A ±J spin glass on the simple cubic lattice, repeating every 27 sites

The infinite simple cubic lattice consists of the integer points (x, y, z), with metric R² = x² + y² + z². Spins σ = ±1 have H = −Σ J σσ′, with bonds on the pairs at R² = 1. The couplings have periods (3,0,0), (0,3,0) and (0,0,3). A cell's sites are a (0,0,0), b (1,0,0), c (2,0,0), d (0,1,0), e (1,1,0), f (2,1,0), g (0,2,0), h (1,2,0), i (2,2,0), j (0,0,1), k (1,0,1), l (2,0,1), m (0,1,1), n (1,1,1), o (2,1,1), p (0,2,1), q (1,2,1), r (2,2,1), s (0,0,2), t (1,0,2), u (2,0,2), v (0,1,2), w (1,1,2), x (2,1,2), y (0,2,2), z (1,2,2), A (2,2,2). Two letters name a bond, which may cross into the next cell. Unless listed, J = 1.

Sample 1: J = −1 on ab, be, bh, dm, ew, gp, gy, hz, iA, kl, kn, lu, no, nq, ox, pr, qz, sv, ux, uA, yA.
Sample 2: J = −1 on ac, bk, cu, de, df, dv, eh, en, fo, gi, gp, hq, iA, jp, kl, kn, mn, mp, mv, nq, su, tw, vy, yA.
Sample 3: J = −1 on ac, ad, bc, bh, cl, eh, en, fi, fx, gi, ir, jk, kq, kt, mp, mv, no, nq, qz, rA, st, sy, tu, tw, vx, vy, yz, zA.
Sample 4: J = −1 on ag, cf, cl, cu, df, dg, dm, ef, ew, fx, gh, gy, hi, ir, jk, jl, js, kn, kq, kt, mp, no, qz, sv, tw, vw, vy, xA, zA.

Bound each sample's ground-state energy per cell, E₀, over all configurations of the infinite lattice.

Per cell, E = −S + 2W, where S is the sum of the strengths |J|, and W is that sum over the broken (positive) terms. A loop with a negative product of J is frustrated: it must break a bond. If such loops are weighted so that those through each term add to at most its strength, their total weight is at most W. Those tried here repeat no letter, and loops must close in the infinite lattice.

Sample 1 has S = 81. Its shortest candidates have 4 terms (abkj, abts, admj, advs, agpj, agys, bcfe, bcih, bclk, bhqk, cfxu, denm, dewv, dfom, dgyv, efon, efxw, ehqn, fiAx, ghqp, giAy, jknm, jlrp, jlus, jmvs, klon, klrq, knwt, kqzt, loxu, mnqp, morp, moxv, orAx, pqzy, qrAz, stwv, tuAz, tuxw, vxAy), and the best weights give W ≥ 74/5. Allowing up to 6 terms (354 candidates) gives 16.
The certificate puts weight 1/2 on agpj, abkj, abts, bclk, bcih, cfxu, dewv, dfom, ehqn, efon, efxw, ghqp, giAy, jmvs, jknm, jlus, jlrp, knwt, kqzt, klrq, loxu, mnqp, morp, orAx, qrAz, stwv, tuAz, vxAy, aghzys, bhiAut, cigysu, dehzyv. So E₀ ≥ −81 + 2·16 = −49.
Setting σ = −1 only on a, c, d, e, f, g, h, i, l, o, q, r, A, and reversing all spins with each step of (0,0,3), breaks aj, bc, bt, en, ew, gy, hz, jl, kn, kq, mo, pq, sv, ux, xA, zA, so W = 16 and E₀ = −49. The shortest loops proved 93% of W. A ground state can break terms with spare strength only at zero density, and here these are ac, ad, be, cf, cl, df, dg, dm, fi, ir, lo, mv, no, nw, py, vx, wx, wz.

Sample 2 has S = 81. Its shortest candidates have 4 terms (abed, abkj, aclj, acus, advs, bcut, benk, bewt, cfol, cfxu, denm, efih, ehzw, fiAx, firo, giAy, hiAz, hirq, jkqp, jlrp, jlus, jmvs, jpys, klrq, klut, mnqp, morp, moxv, mpyv, norq, nqzw, prAy, stwv, suxv, tuxw, vwzy), and the best weights give W ≥ 27/2. Allowing up to 6 terms (332 candidates) gives 15.
The certificate puts weight 1/2 on advs, abkj, abed, aclj, acus, benk, cfol, cfxu, denm, ehzw, efih, firo, giAy, hirq, jkqp, jlus, klut, mpyv, moxv, morp, prAy, stwv, tuxw, vwzy, dghqnm, dgiAxv, jpqzys, knolrq, klrAzt, noxAzq. So E₀ ≥ −81 + 2·15 = −51.
Setting σ = +1 only on e, f, k, p, q, s, t, y, z, and reversing all spins with each step of (0,0,3), breaks ac, be, cf, fi, gi, jk, js, mn, mv, pr, qr, sv, tu, wz, zA, so W = 15 and E₀ = −51. The shortest loops proved 90% of W. Strength is spare on ag, bc, bh, bt, ci, df, ef, ew, fx, gh, gp, gy, hz, jm, nw, st, sy, tz, uA, wx.

Sample 3 has S = 81. Its shortest candidates have 4 terms (abed, abhg, abkj, abts, acus, admj, advs, agys, bcfe, benk, bewt, bhzt, cfol, cfxu, dehg, denm, dgpm, dgyv, efxw, ehqn, ehzw, ghzy, giAy, hiAz, hirq, jknm, jkts, jmvs, jpys, klon, klrq, kqzt, lrAu, mnwv, morp, mpyv, noxw, orAx, prAy, qrAz, stzy, suAy, suxv, wxAz), and the best weights give W ≥ 15. Breaking ab, ad, be, cf, eh, gy, hi, js, kl, mn, mp, rA, su, tz, wx in every cell would pay for these, but gives bhzAut no break. Allowing up to 6 terms (332 candidates) gives 16.
The certificate puts weight 1 on giAy; 1/2 on admj, advs, abkj, abhg, acus, benk, bewt, bhzt, cfol, dgpm, ehqn, efxw, hirq, jpys, jkts, kqzt, klon, klrq, lrAu, mnwv, morp, orAx, suxv, wxAz, cfomjl, dehzyv, defihg, mnqzwv, noxutw, stuAzy. So E₀ ≥ −81 + 2·16 = −49.
Setting σ = −1 only on a, b, h, i, j, k, l, n, s, u, v, w, z, and reversing all spins with each step of (0,3,0) or (0,0,3), breaks as, be, gh, gy, hq, hz, jk, jm, kq, lo, mn, mp, rA, sy, ux, wx, so W = 16 and E₀ = −49. The shortest loops proved 94% of W. Strength is spare on ac, ag, bc, ci, cu, df, fi, fx, gp, ir, jl, jp, lu, pq, pr, py, vx, vy.

Sample 4 has S = 81. Its shortest candidates have 4 terms (abkj, acig, acus, admj, advs, agpj, bcih, bclk, bcut, benk, bhqk, cfxu, ciAu, denm, dgpm, dgyv, efxw, ehzw, firo, ghqp, giAy, girp, jkts, jlom, jlrp, jpys, klrq, klut, knwt, kqzt, mnqp, mnwv, morp, norq, noxw, nqzw, orAx, pqzy, stwv, suxv, tuAz, tuxw), and the best weights give W ≥ 89/6. Allowing up to 6 terms (342 candidates) gives 16.
The certificate puts weight 1 on bcih, jlom, klrq, tuAz; 1/2 on agpj, abkj, acus, cfxu, dgyv, denm, ehzw, efxw, firo, giAy, jpys, jkts, knwt, noxw, orAx, pqzy, stwv, suxv, agiAys, abenmd, befonk, dehzyv, dfirpg, mpqzwv. So E₀ ≥ −81 + 2·16 = −49.
Setting σ = +1 only on a, b, c, d, e, h, j, n, p, q, r, w, A, and reversing all spins with each step of (0,0,3), breaks bk, ci, cu, gp, jm, kt, lr, mn, or, py, sv, uA, vy, wx, wz, yA, so W = 16 and E₀ = −49. The shortest loops proved 93% of W. Strength is spare on ac, ad, bt, cf, cl, df, gh, hq, lu, mp, mv, nq, pr, rA, vx, xA.

All this took 7 s.